Particular solutions in a convex hexagon

The vertices are A(0, 0), B(9, 1), C(9, 5), D(7, 6), E(3, 6) and F(1, 3), anticlockwise. Enclose the lowest eigenvalues of the continuum −∇² with hard walls.

Bounds are rounded outwards (lower ones down, upper ones up), and the relative error ε is rounded up.

In polar coordinates about a corner, with θ = 0 on the next side and continuous across the polygon, write [ν] = J_ν(0.718r) sin νθ. If ν is a multiple of 180°/angle, this vanishes on both adjacent sides. The sum u of the terms below solves −∇²u = 0.718²u exactly, and is fitted to be small on the walls. Every fit starts from an accurate finite-element estimate of the level.

corner | angle | terms | r, θ at (5, 3.5) | value there
A | 65.22° | −0.42[2.760] | 6.103, 28.7° | −0.17369
B | 96.34° | −0.79[1.868] + 1.29[3.737] | 4.717, 58.0° | −0.52421
C | 116.57° | 2.74[1.544] − 0.37[3.088] | 4.272, 47.1° | 1.17192
D | 153.43° | 0.43[1.173] + 0.01[2.346] + 2.78[3.519] | 3.202, 51.3° | 0.20423
E | 123.69° | 2.27[1.455] + 1.66[2.911] | 3.202, 72.3° | 0.98904
F | 164.74° | −0.55[1.093] + 1.03[2.185] − 0.49[3.278] | 4.031, 115.6° | −0.66776

side | u at its midpoint, corner by corner | proved bound on its size along the side
AB | 0.0855 − 0.8954 + 0.7214 + 0.0970 = 0.0085 | 0.016
BC | 0.045 + 0.501 − 0.805 + 0.271 = 0.012 | 0.036
CD | 0.093 + 0.058 − 0.096 − 0.041 = 0.014 | 0.026
DE | −0.053 + 0.195 + 0.378 − 0.504 = 0.016 | 0.026
EF | −0.047 − 0.267 − 0.466 + 0.802 = 0.022 | 0.026
FA | −0.155 − 0.760 + 0.698 + 0.237 = 0.020 | 0.026

On the disc of radius 2.5 about (5, 3.5), the angular mean of u is 1.000 J₀(0.718r), whose square integrates to 1.000²π×2.5²(J₀² + J₁²), with J₀ = 0.343 and J₁ = 0.581 at the rim. So ‖u‖ ≥ 2.98. Then ε = (wall maximum)√area/‖u‖ ≤ 0.036√41/2.98 ≤ 0.078, and Moler–Payne puts a level between 0.718²/(1 ± ε), in [0.478, 0.560]. It is λ₁, since finite elements prove λ₂ ≥ 1.01. Longer sums, with the wavenumber refitted, give:

terms | relative error ε | lower | upper | time
16 | 0.063 | 0.485 | 0.551 | 0.2 s
24 | 0.0054 | 0.5164 | 0.5221 | 0.3 s
32 | 0.00048 | 0.51896 | 0.51947 | 0.4 s
40 | 7.4×10⁻⁵ | 0.519181 | 0.519258 | 0.5 s
48 | 3.1×10⁻⁶ | 0.5192178 | 0.5192211 | 0.5 s

With one corner left out and all 32 terms placed at the others, ε is 0.021 without D (ν = 1.173), 0.017 without E (ν = 1.455), 0.013 without F (ν = 1.093), 0.0095 without C (ν = 1.544), 0.0018 without B (ν = 1.868) and 0.00033 without A (ν = 2.760).

Higher levels are enclosed in the same way, and numbered by finite-element bounds on their neighbours.

level | the one before ≤ | the next ≥ | ε, 48 terms | enclosure
2 | 0.520 | 1.51 | 5.7×10⁻⁶ | 1.026531 to 1.026543
3 | 1.03 | 1.77 | 2.7×10⁻⁵ | 1.529938 to 1.530022
4 | 1.53 | 2.17 | 2.5×10⁻⁵ | 1.797677 to 1.797768